Four electrons on a ring with a well

Four electrons (ħ = m = 1) move in the continuum on a ring of circumference 12, with −6 ≤ x ≤ 6, in the potential v(x) = −χ[−0.5, 0.5], where χ is 1 on its interval and 0 elsewhere. They have the softened Coulomb repulsion w(r) = 0.5/√(r² + 1) along the chord r = (12/π)|sin(πΔx/12)|. E is the lowest singlet without flux. What does a flux Φ of half a quantum do?

Bounds, including those on w and one-electron levels, are rounded outwards (lower ones down, upper ones up). Tabulated gaps come from the printed numbers.

The lowest one-electron levels are:
Φ | orbital | free wavenumber | energy to first order in v | certified at least
0 | 1 | 0 | 0 − 0.083 | −0.309
0 | 2, 3 | ±(1/6)π | 0.137 − 0.083 ± 0.080 | 0.054, 0.132
0 | 4, 5 | ±(1/3)π | 0.548 − 0.083 ± 0.069 | 0.441, 0.531
½ | 1, 2 | ±(1/12)π | 0.034 − 0.083 ± 0.082 | −0.308, 0.033
½ | 3, 4 | ±(1/4)π | 0.308 − 0.083 ± 0.075 | 0.207, 0.298
Dropping w gives E ≥ −2 × 0.309 + 2 × 0.054 = −0.510, and w ≥ w(12/π) ≥ 0.126 for each of six pairs raises that to 0.246.

A preliminary trial state gives E ≤ 0.73. Bazley's inequality w ≥ P[P(w + c)⁻¹P]⁻¹P − c holds for any projection P and shift c > 0. If P keeps the orbital products with energy under the cutoff 0.73 + 6c, all others stay at or above 0.73, and a finite matrix gives the bound. Projected singly, the pairs in the orbitals (1,1,2,2), even or odd under exchange, would trade means for harmonic means:
pair | number | ⟨w⟩ | 1/⟨1/(w + 0.05)⟩ − 0.05
(1,1) even | 1 | 0.374 | 0.343
(1,2) odd | 3 | 0.155 − 0.006 ≈ 0.149 | 0.144
(1,2) even | 1 | 0.155 + 0.006 ≈ 0.161 | 0.149
(2,2) even | 1 | 0.280 | 0.239
First order is about −0.510 + 0.374 + 3 × 0.149 + 0.161 + 0.280 ≈ 0.752. The cutoff 1.03 keeps 44 singlets and gives 0.714. The best trial state's main configurations in the first eight orbitals have these uncertified weights.
orbitals | energy | in that matrix's lowest state | in the best trial state
(1,1,2,2) | −2 × 0.309 + 2 × 0.054 = −0.510 | 0.9504 | 0.9462
(1,1,3,3) | −2 × 0.309 + 2 × 0.132 = −0.354 | 0.0307 | 0.0318
(1,1,3,5) | −2 × 0.309 + 0.132 + 0.531 = 0.045 | 0.0100 | 0.0107
(1,2,2,4) | −0.309 + 2 × 0.054 + 0.441 = 0.240 | 0.0016 | 0.0020
(1,1,4,4) | −2 × 0.309 + 2 × 0.441 = 0.264 | 0.0013 | 0.0016
(1,2,3,3) | −0.309 + 0.054 + 2 × 0.132 = 0.009 | 0.0017 | 0.0015
(1,1,5,5) | −2 × 0.309 + 2 × 0.531 = 0.444 | 0.0011 | 0.0013
all others | – | 0.0032 | 0.0049

Rayleigh–Ritz gives upper bounds, and gaps are relative to w's effect, 1.24.
c | cutoff | states | lower | upper | gap | time
0.05 | 1.03 | 44 | 0.714 | 0.730 | 1.3% | 40 ms
0.2 | 1.93 | 116 | 0.7232 | 0.7277 | 0.36% | 50 ms
0.5 | 3.73 | 364 | 0.7261 | 0.7273 | 0.097% | 0.13 s
1 | 6.73 | 1082 | 0.72685 | 0.72710 | 0.020% | 0.77 s
So 0.72685 ≤ E ≤ 0.72710. Even without w, the enclosures of the orbital energies would leave a gap of 8.1×10⁻⁵. The trial state has ⟨Σw⟩ ≈ 1.21 and largest natural occupations 1.996, 1.904, 0.092, 0.004.

The same method encloses the other states.
state | bound without w | main orbitals and weight | lower | upper | minus E
lowest triplet at Φ = 0 | −0.432 | (1,1,2,3), 96% | 0.78206 | 0.78230 | [0.05496, 0.05545]
lowest quintet at Φ = 0 | 0.318 | (1,2,3,4), over 99% | 1.367765 | 1.367816 | [0.640665, 0.640966]
lowest singlet at Φ = ½ | −0.550 | (1,1,2,2), 94% | 0.68777 | 0.68800 | [−0.03933, −0.03885]
lowest triplet at Φ = ½ | −0.376 | (1,1,2,3), 97% | 0.82310 | 0.82335 | [0.09600, 0.09650]
lowest quintet at Φ = ½ | 0.230 | (1,2,3,4), over 99% | 1.285407 | 1.285458 | [0.558307, 0.558608]
The flux lowers the ground state by between 0.03885 and 0.03933. The ground state is a singlet at both fluxes.

Other repulsions give:
w | ground state at Φ = 0 | at Φ = ½ | shift
0.05/√(r² + 1) | singlet [−0.38071, −0.38061] | singlet [−0.42270, −0.42260] | [−0.04209, −0.04189]
0.125/√(r² + 1) | singlet [−0.19340, −0.19324] | singlet [−0.23411, −0.23396] | [−0.04087, −0.04056]
0.25/√(r² + 1) | singlet [0.11607, 0.11637] | singlet [0.07665, 0.07695] | [−0.03972, −0.03912]
0.75/√(r² + 1) | singlet [1.3270, 1.3284] | singlet [1.2861, 1.2875] | [−0.0423, −0.0395]